Kambe's coupling scheme for a Heisenberg magnet on a graph of six sites and twelve bonds

Site i has spin sᵢ and spin vector Sᵢ (ħ = 1). Find the lowest eigenvalue E₀, and the fields h at which the magnetization jumps when −hΣᵢ Sᵢᶻ is added, for
  (a) H = S₁·S₂ + 6S₁·S₃ + 2S₁·S₄ + 2S₁·S₅ + 2S₁·S₆ + 6S₂·S₃ + 2S₂·S₄ + 2S₂·S₅ + 2S₂·S₆ + 2S₃·S₄ + 2S₃·S₅ + 2S₃·S₆, with all spins 1/2
  (b) H = −S₁·S₂ + S₁·S₃ + 2S₁·S₄ + 2S₁·S₅ + 2S₁·S₆ + S₂·S₃ + 2S₂·S₄ + 2S₂·S₅ + 2S₂·S₆ + 2S₃·S₄ + 2S₃·S₅ + 2S₃·S₆, with all spins 1/2
  (c) H = 4S₁·S₂ + 2S₁·S₃ + S₁·S₄ + S₁·S₅ + S₁·S₆ + 2S₂·S₃ + S₂·S₄ + S₂·S₅ + S₂·S₆ + S₃·S₄ + S₃·S₅ + S₃·S₆, with spin 1 on sites 1, 2 and 3; 1/2 on sites 4, 5 and 6
  (d) H = 2S₁·S₂ + 2S₁·S₃ + 3S₁·S₄ + 3S₁·S₅ + 3S₁·S₆ + 2S₂·S₃ + 3S₂·S₄ + 3S₂·S₅ + 3S₂·S₆ + 3S₃·S₄ + 3S₃·S₅ + 3S₃·S₆, with all spins 1/2

(a) Let A = S₁ + S₂, B = A + S₃, C = S₄ + S₅, D = C + S₆, S = B + D. Then
  H = S₁·S₂ + 6A·S₃ + 2B·D = −(5/2)A² + 2B² − D² + S² − 3.
These squares commute, a group of spin p has the square p(p + 1), and only the triangle rule ties their spins. For each spin of each group, keep the least sum of the terms within it, with the spins of its two parts that reach it:
  For A, spin 0 gives 0; 1 gives −5
  For B, spin 1/2 from (1, 1/2) gives −5 + 3/2 = −7/2; 3/2 from (1, 1/2) gives −5 + 15/2 = 5/2
  For C, spin 0 gives 0; 1 gives 0
  For D, spin 1/2 from (0, 1/2) gives −3/4; 3/2 from (1, 1/2) gives −15/4
  For S, spin 0 from (1/2, 1/2) gives −7/2 − 3/4 = −17/4; 1 from (1/2, 3/2) gives −7/2 − 15/4 + 2 = −21/4; 2 from (1/2, 3/2) gives −7/2 − 15/4 + 6 = −5/4; 3 from (3/2, 3/2) gives 5/2 − 15/4 + 12 = 43/4

So E₀ = −21/4 − 3 = −33/4, at total spin 1. Minimizing each square separately would give −41/4, 24% too low. The slopes of the lower convex hull of the last line are the fields: the magnetization jumps to 2 at h = 4 and to 3 at h = 12.

(b) With the same groups,
  H = −S₁·S₂ + A·S₃ + 2B·D = −A² − (1/2)B² − D² + S² + 3/8.
The least partial sums are
  For A, spin 0 gives 0; 1 gives −2
  For B, spin 1/2 from (1, 1/2) gives −2 − 3/8 = −19/8; 3/2 from (1, 1/2) gives −2 − 15/8 = −31/8
  For C, spin 0 gives 0; 1 gives 0
  For D, spin 1/2 from (0, 1/2) gives −3/4; 3/2 from (1, 1/2) gives −15/4
  For S, spin 0 from (3/2, 3/2) gives −31/8 − 15/4 = −61/8; 1 from (3/2, 3/2) gives −31/8 − 15/4 + 2 = −45/8; 2 from (3/2, 3/2) gives −31/8 − 15/4 + 6 = −13/8; 3 from (3/2, 3/2) gives −31/8 − 15/4 + 12 = 35/8

So E₀ = −61/8 + 3/8 = −29/4, at total spin 0. Every square is at its own optimum. The magnetization jumps to 1 at h = 2, to 2 at h = 4 and to 3 at h = 6.

(c) With the same groups,
  H = 4S₁·S₂ + 2A·S₃ + B·D = A² + (1/2)B² − (1/2)D² + (1/2)S² − 10.
The least partial sums are
  For A, spin 0 gives 0; 1 gives 2; 2 gives 6
  For B, spin 0 from (1, 1) gives 2; 1 from (0, 1) gives 1; 2 from (1, 1) gives 2 + 3 = 5; 3 from (2, 1) gives 6 + 6 = 12
  For C, spin 0 gives 0; 1 gives 0
  For D, spin 1/2 from (0, 1/2) gives −3/8; 3/2 from (1, 1/2) gives −15/8
  For S, spin 1/2 from (1, 3/2) gives 1 − 15/8 + 3/8 = −1/2; 3/2 from (1, 3/2) gives 1 − 15/8 + 15/8 = 1; 5/2 from (1, 3/2) gives 1 − 15/8 + 35/8 = 7/2; 7/2 from (2, 3/2) gives 5 − 15/8 + 63/8 = 11; 9/2 from (3, 3/2) gives 12 − 15/8 + 99/8 = 45/2

So E₀ = −1/2 − 10 = −21/2, at total spin 1/2. Minimizing each square separately would give −23/2, 9.5% too low. The magnetization jumps to 3/2 at h = 3/2, to 5/2 at h = 5/2, to 7/2 at h = 15/2 and to 9/2 at h = 23/2.

(d) With the same groups,
  H = 2S₁·S₂ + 2A·S₃ + 3B·D = −(1/2)B² − (3/2)D² + (3/2)S² − 9/4.
The least partial sums are
  For A, spin 0 gives 0; 1 gives 0
  For B, spin 1/2 from (0, 1/2) gives −3/8; 3/2 from (1, 1/2) gives −15/8
  For C, spin 0 gives 0; 1 gives 0
  For D, spin 1/2 from (0, 1/2) gives −9/8; 3/2 from (1, 1/2) gives −45/8
  For S, spin 0 from (3/2, 3/2) gives −15/8 − 45/8 = −15/2; 1 from (3/2, 3/2) gives −15/8 − 45/8 + 3 = −9/2; 2 from (3/2, 3/2) gives −15/8 − 45/8 + 9 = 3/2; 3 from (3/2, 3/2) gives −15/8 − 45/8 + 18 = 21/2

So E₀ = −15/2 − 9/4 = −39/4, at total spin 0. Every square is at its own optimum. The magnetization jumps to 1 at h = 3, to 2 at h = 6 and to 3 at h = 9.